Two bosons in a tilted lattice of three wells, in one dimension

Two bosons (ħ = m = 1) move in the continuum between hard walls at x = ±3, in the potential v(x) = −2 cos(πx) + 0.05x. They have the Gaussian repulsion w(r) = 4 exp(−4r²). E is the lowest level, and E′ the second level.

Bounds, including those on one-particle levels and Onsager's cost, are rounded outwards (lower ones down, upper ones up). Gaps come from the printed numbers.

The lowest one-particle levels are:
orbital | free wavenumber | energy to first order in v | certified at least
1 | (1/6)π | 0.137 + 0 | −0.294
2 | (1/3)π | 0.548 + 0 | −0.049
3 | (1/2)π | 1.234 − 1.000 | 0.172
4 | (2/3)π | 2.193 + 0 | 2.560
Dropping w gives E ≥ −2 × 0.294 = −0.588.

Onsager: w is positive definite, so the two particles with countercharges 0.1 and 0.2 at −2 and 0.25 have energy ≥ 0, self-terms included. In place of their repulsion, v gains 0.1w(|x + 2|) + 0.2w(|x − 0.25|), at a cost of ½(2 + 0.1² + 0.2²)w(0) + 0.02w(2.25) ≤ 4.101. The new levels give E ≥ −2 × 0.009 − 4.101 = −4.119, worse than dropping w.

A preliminary trial state gives E ≤ −0.35. Bazley's inequality w ≥ P[P(w + c)⁻¹P]⁻¹P − c holds for any projection P and shift c > 0. If P keeps the orbital products with energy under the cutoff −0.35 + c, all others stay at or above −0.35, and a finite matrix gives the bound. For the orbitals (1,1) alone, ⟨w⟩ ≈ 0.977 would become 1/3.029 − 0.2 ≈ 0.130 at c = 0.2. The cutoff −0.15 keeps (1,1) and (1,2), where 1/(w + 0.2) ≈ [[3.029, 0.166], [0.166, 2.452]]. From unrounded entries and orbital energies, H becomes [[−0.456, −0.022], [−0.022, −0.133]], which gives −0.458. The final trial state's main configurations in the first eight orbitals have these uncertified weights.
orbitals | energy | in that matrix's lowest state | in the final trial state
(1,1) | −2 × 0.294 = −0.588 | 0.9953 | 0.6454
(2,2) | −2 × 0.049 = −0.098 | left out | 0.2110
(1,3) | −0.294 + 0.172 = −0.122 | left out | 0.1007
(2,3) | −0.049 + 0.172 = 0.123 | left out | 0.0195
(3,3) | 2 × 0.172 = 0.344 | left out | 0.0149
(1,2) | −0.294 − 0.049 = −0.343 | 0.0047 | 0.0068
(1,4) | −0.294 + 2.560 = 2.266 | left out | 0.0006
all others | – | under 0.0005 | 0.0011

Rayleigh–Ritz gives upper bounds, and gaps are relative to w's effect, 0.238.
c | cutoff | states | lower | upper | gap | time
0.2 | −0.15 | 2 | −0.46 | 0.38 | 353% | 40 ms
3 | 2.65 | 8 | −0.357 | −0.343 | 5.9% | 50 ms
10 | 9.65 | 27 | −0.35064 | −0.34973 | 0.38% | 40 ms
30 | 29.65 | 82 | −0.3504630 | −0.3504563 | 0.0028% | 50 ms
So −0.3504630 ≤ E ≤ −0.3504563. The trial state has ⟨w⟩ ≈ 0.0487 and largest natural occupations 1.466, 0.495, 0.038, 0.001.

The same method encloses the other states.
state | bound without w | main orbitals and weight | lower | upper | minus E
second level | −0.343 | (1,2), 45% | −0.1244650 | −0.1244589 | [0.2259913, 0.2260041]
third level | −0.122 | (3,3), 31% | 0.1145331 | 0.1145386 | [0.4649894, 0.4650016]

Other repulsions give:
w | E | E′ − E
0.4 exp(−4r²) | [−0.50799, −0.50798] | [0.26012, 0.26014]
exp(−4r²) | [−0.44078, −0.44076] | [0.24957, 0.24961]
2 exp(−4r²) | [−0.38987, −0.38985] | [0.23459, 0.23463]
6 exp(−4r²) | [−0.33218, −0.33216] | [0.22489, 0.22493]